The total spin of the ground state of a Heisenberg magnet on the complete graph of five sites

Site i has spin sᵢ and spin vector Sᵢ (ħ = 1). How large can the total spin of a ground state be, and how much does a larger spin cost?
  (a) H = S₁·S₂ + S₁·S₃ + S₁·S₄ + S₁·S₅ + S₂·S₃ + S₂·S₄ + S₂·S₅ + S₃·S₄ + S₃·S₅ + S₄·S₅, with all spins 3/2
  (b) H = S₁·S₂ + S₁·S₃ + S₁·S₄ + S₁·S₅ + S₂·S₃ + S₂·S₄ + S₂·S₅ + S₃·S₄ + S₃·S₅ + S₄·S₅, with all spins 5/2
  (c) H = S₁·S₂ + S₁·S₃ + S₁·S₄ + S₁·S₅ + S₂·S₃ + S₂·S₄ + S₂·S₅ + S₃·S₄ + S₃·S₅ + S₄·S₅, with all spins 1
  (d) H = 3S₁·S₂ + 3S₁·S₃ + 3S₁·S₄ + 3S₁·S₅ − S₂·S₃ + 3S₂·S₄ − S₂·S₅ + 3S₃·S₄ − S₃·S₅ + 3S₄·S₅, with all spins 3/2

(a) First take the state with
  the singlets S₁·S₄ = S₂·S₃ = −15/4
  S₅ᶻ = 3/2
A bond between separate factors of the state gives ⟨Sᵢᶻ⟩⟨Sⱼᶻ⟩. This gives ⟨H⟩ = −15/4 − 15/4 = −15/2 = −7.5.

Over all pairs of a group with total spin S, Σ Sᵢ·Sⱼ = [S(S+1) − Σ sᵢ(sᵢ+1)]/2. When a block's field μ equals one of its allowed values of S, S(S+1)/2 − μS is least there. A multiplet of spin 5/2 or more has a member with Σᵢ Sᵢᶻ ≥ 5/2. On it, write H as the sum of the left sides in
  S₁·S₂ + S₁·S₃ + S₁·S₄ + S₁·S₅ + S₂·S₃ + S₂·S₄ + S₂·S₅ + S₃·S₄ + S₃·S₅ + S₄·S₅ − (5/2)(S₁ + S₂ + S₃ + S₄ + S₅)ᶻ ≥ (35/4 − 5·(15/4))/2 − 25/4 = −45/4
  (5/2)Σᵢ Sᵢᶻ ≥ 25/4
The shared terms add up: −1·(5/2) + 5/2 = 0 for S₁ᶻ, S₂ᶻ, S₃ᶻ, S₄ᶻ, S₅ᶻ. So its energy is at least −5.

Every ground state therefore has spin at most 3/2, and reaching spin 5/2 costs at least −5 + 15/2 = 5/2 = 2.5. Numerically (uncertified) the two energies are −9.000 and −5.000, so that is 63% of the true cost.

(b) First take the state with
  the singlets S₁·S₄ = S₂·S₃ = −35/4
  S₅ᶻ = 5/2
This gives ⟨H⟩ = −35/4 − 35/4 = −35/2 = −17.5.

A multiplet of spin 7/2 or more has a member with Σᵢ Sᵢᶻ ≥ 7/2. On it, write H as the sum of the left sides in
  S₁·S₂ + S₁·S₃ + S₁·S₄ + S₁·S₅ + S₂·S₃ + S₂·S₄ + S₂·S₅ + S₃·S₄ + S₃·S₅ + S₄·S₅ − (7/2)(S₁ + S₂ + S₃ + S₄ + S₅)ᶻ ≥ (63/4 − 5·(35/4))/2 − 49/4 = −105/4
  (7/2)Σᵢ Sᵢᶻ ≥ 49/4
Here −1·(7/2) + 7/2 = 0 for S₁ᶻ, S₂ᶻ, S₃ᶻ, S₄ᶻ, S₅ᶻ. So its energy is at least −14.

Every ground state therefore has spin at most 5/2, and reaching spin 7/2 costs at least −14 + 35/2 = 7/2 = 3.5. Numerically the two energies are −21.500 and −14.000, so that is 47% of the true cost.

(c) First take the state with
  the singlets S₁·S₄ = S₂·S₃ = −2
  S₅ᶻ = 1
This gives ⟨H⟩ = −2 − 2 = −4.

A multiplet of spin 2 or more has a member with Σᵢ Sᵢᶻ ≥ 2. On it, write H as the sum of the left sides in
  S₁·S₂ + S₁·S₃ + S₁·S₄ + S₁·S₅ + S₂·S₃ + S₂·S₄ + S₂·S₅ + S₃·S₄ + S₃·S₅ + S₄·S₅ − 2(S₁ + S₂ + S₃ + S₄ + S₅)ᶻ ≥ (6 − 5·2)/2 − 4 = −6
  2Σᵢ Sᵢᶻ ≥ 4
Here −1·2 + 2 = 0 for S₁ᶻ, S₂ᶻ, S₃ᶻ, S₄ᶻ, S₅ᶻ. So its energy is at least −2.

Every ground state therefore has spin at most 1, and reaching spin 2 costs at least −2 + 4 = 2. Numerically the two energies are −5.000 and −2.000, so that is 67% of the true cost.

(d) First take the state with
  S₂ + S₃ + S₅ (spin 9/2) and S₁ + S₄ (spin 3) coupled to spin 3/2 up, with scalar product −33/2 and ⟨S₁ᶻ⟩ = ⟨S₄ᶻ⟩ = −9/10, ⟨S₂ᶻ⟩ = ⟨S₃ᶻ⟩ = ⟨S₅ᶻ⟩ = 11/10
In a group of sites at its largest spin p, Sᵢ acts as sᵢ/p times the group's spin, and an inner bond gives sᵢsⱼ. The moments follow from a rule: if spins p and q are coupled to total spin S with Sᶻ = S, the first has the mean z component [S(S+1) + p(p+1) − q(q+1)]/(2S + 2). This gives ⟨H⟩ = 3·(−11/4) + 3·(−11/4) + 3·(9/4) + 3·(−11/4) − 9/4 + 3·(−11/4) − 9/4 + 3·(−11/4) − 9/4 + 3·(−11/4) = −99/2 = −49.5.

A multiplet of spin 5/2 or more has a member with Σᵢ Sᵢᶻ ≥ 5/2. On it, write H as the sum of the left sides in
  4(−S₂·S₃) ≥ −9
  4(−S₂·S₅) ≥ −9
  4(−S₃·S₅) ≥ −9
  3[S₁·S₂ + S₁·S₃ + S₁·S₄ + S₁·S₅ + S₂·S₃ + S₂·S₄ + S₂·S₅ + S₃·S₄ + S₃·S₅ + S₄·S₅ − (5/2)(S₁ + S₂ + S₃ + S₄ + S₅)ᶻ] ≥ 3[(35/4 − 5·(15/4))/2 − 25/4] = −135/4
  (15/2)Σᵢ Sᵢᶻ ≥ 75/4
Here −4 + 3 = −1 for S₂·S₃, S₂·S₅, S₃·S₅; −3·(5/2) + 15/2 = 0 for S₁ᶻ, S₂ᶻ, S₃ᶻ, S₄ᶻ, S₅ᶻ. So its energy is at least −42.

Every ground state therefore has spin at most 3/2, and reaching spin 5/2 costs at least −42 + 99/2 = 15/2 = 7.5. Numerically the two energies are −49.500 and −42.000, so that is all of the true cost.